Is there a gap in a qutrit chain with the moves 01 ↔ 02 and 10 ↔ 20?

Each site of an infinite chain has the states |0⟩, |1⟩, |2⟩, and H = Σhᵢ, where hᵢ acts on 2 consecutive sites as P₁ + P₂ + P₃, with orthogonal projectors on
P₁: 2|01⟩ − |02⟩
P₂: 2|10⟩ + |20⟩
P₃: |12⟩
Bound Δ, the infimum of the positive spectrum over all finite defects and domain walls between zero-energy states.

All bounds are rounded outwards (lower ones down, upper ones up). The percentage width comes from the printed bounds.

The moves conserve the count N(1) + N(2). Up to period 3, the repeating patterns on which no term acts are 0, 1 and 2.

Upper bounds. H maps a finite defect in such patterns only to other shapes and positions of it, and any positive level among these is at least Δ. A search of thousands of defects for low levels gave these examples:
- …000 111… and …000 2 111… form a closed class, which stays in place. On it 5H = [[4,−2], [−2,1]]. Here there is 1 zero mode, and the next level is 1.
- …000 222… and …000 1 222… form a closed class, which stays in place. On it 5H = [[1,−2], [−2,9]]. Here the lowest level is (5 − 2√5)/5 ≤ 0.1056.
- …000 11 000…, …000 21 000…, …000 12 000… and …000 22 000… form a closed class, which stays in place. On it 5H = [[8,−2,2,0], [−2,5,0,2], [2,0,10,−2], [0,2,−2,2]]. Here the lowest level is at most 0.0874865, a root of 25x³ − 100x² + 100x − 8.

On 3 sites, h₁+h₂ splits the strings on which it acts into connected classes:
001 002 (and 3 more with this spectrum): [[4,−2], [−2,1]]/5, eigenvalues 0, 1
010 020: [[8,0], [0,2]]/5, eigenvalues 2/5, 8/5
012 022: [[9,−2], [−2,1]]/5, characteristic polynomial 5x² − 10x + 1, eigenvalues (5 − 2√5)/5, (5 + 2√5)/5
101 102 201 202: [[8,−2,2,0], [−2,5,0,2], [2,0,5,−2], [0,2,−2,2]]/5, eigenvalues 0, 1 (×2), 2
110 120: [[4,2], [2,6]]/5, characteristic polynomial 5x² − 10x + 4, eigenvalues (5 − √5)/5, (5 + √5)/5
112 (and 3 more with this spectrum): 1

A short certificate, checked exactly, is M = 0.504{h₁,h₂} + 0.496{h₂,h₃} + {h₁,h₃} + ΣᵢΣ_P aᵢ(P) Pᵢ ≥ 0, where h = ΣP:
projector | a₁, a₂, a₃ | 1 − Σa
P₁ | 0.45, 0.488, 0.001 | 0.061
P₂ | 0.001, 0.63, 0.308 | 0.061
P₃ | 0.081, 0.453, 0.405 | 0.061
The anticommutators have total weight 1 at each distance up to 2, as in H², and farther terms commute and have products ≥ 0. So the translates of M add up to at most H² − 0.061H, and Δ ≥ 0.061. On the tightest classes of connected states on which a term acts, M is
0001 0002 (and 1 more with this spectrum): [[4,−2], [−2,1]]/5000, eigenvalues 0, 1/1000
0010 0020: [[6956,−450], [−450,251]]/6250, eigenvalues 0.0353, 1.12
0012 0022: [[7945,−1968], [−1968,488]]/5000, eigenvalues 0.0000981, 1.69
0110 0120 0210 0220: eigenvalues 0.0000801, 0.315, 1.26, 3.40
0121 0221 (and 1 more with this spectrum): [[8097,−1908], [−1908,450]]/5000, eigenvalues 0.0000746, 1.71
1001 1002 2001 2002: [[6408,−3202,3202,−1600], [−3202,1605,−1600,802], [3202,−1600,1605,−802], [−1600,802,−802,402]]/5000, eigenvalues 0, 1/1000 (×2), 2.00
1010 1020 2010 2020: eigenvalues 0.0353, 0.607, 1.12, 3.56
1011 1021 2011 2021: eigenvalues 0, 1/1000, 61/125, 1.50
1012 1022 2012 2022: eigenvalues 0.0000981, 0.151, 1.69, 4.55
1100 1200: [[2520,2268], [2268,2043]]/5000, eigenvalues 0.000199, 0.912
1101 1102 1201 1202: eigenvalues 0.000199, 0.880, 0.912, 3.03
1210 1220: [[9637,4616], [4616,2713]]/5000, eigenvalues 81/1000, 2.39
1211 (and 2 more with this spectrum): 81/1000
2101 2102 2201 2202: eigenvalues 0, 1/1000, 63/100, 1.62

Lower bounds. Let εₘ be the least nonzero level of m consecutive terms with open ends. Terms more than 1 apart commute, so their products are ≥ 0, and ‖h‖ ≤ 1. Squaring the block and adding its translates, as Knabe did, then gives Δ ≥ (mεₘ − 1)/(m − 1), which no length below makes positive. Gosset and Mozgunov's weights j(m + 1 − j) on the terms give (ε₇ − 1/12) at m = 7. More flexibly, a semidefinite program makes Σᵢⱼhᵢhⱼ/(m − |i − j|) − γΣhᵢ/m + Y⊗1 − 1⊗Y ≥ 0 on the block, where Y acts on the excited states of m − 1 terms, within each class of strings that they connect. Over all translates Y cancels and only distant products are missing, so H² ≥ γH and Δ ≥ γ.
m | largest matrix | εₘ ≥ | in the class of | Gosset–Mozgunov | unknowns in Y | γ | seconds
2 | 4 | 0.1055 | 012 | none | 3 | none | 0.02
3 | 4 | 0.0874 | 0110 | none | 23 | 0.0874864 | 0.09
4 | 8 | 0.0874 | 00110 | none | – | not run | 0.06
5 | 16 | 0.0874 | 000110 | none | – | not run | 0.1
6 | 16 | 0.0874 | 0000110 | none | – | not run | 0.4
7 | 32 | 0.0874 | 00000110 | 0.00406 | – | not run | 1

What mattered at m = 3. Each version of that inequality is limited by a worst block state (uncertified), whose products at distance 0, 1, … add up to about the best γ, in units of its energy. With Y = 0 it has 25, 50, 25% of its energy on successive terms (averaged over degenerate states), whereas Y forces equal shares.
version | % of its energy in the leading parts of h | products by distance | γ
Y = 0 | P₁: 50, P₃: 50 | 1.000, −1.342, ≈0 | none
no products beyond distance 1 | P₃: 50, P₁: 40, P₂: 10 | 1.000, −1.000 | none
full | P₃: 52, P₁: 43, P₂: 5 | 1.0000, −0.9585, 0.0459 | 0.0874864

So 0.0874864 ≤ Δ ≤ 0.0874865, a width of under 0.001% of the upper bound.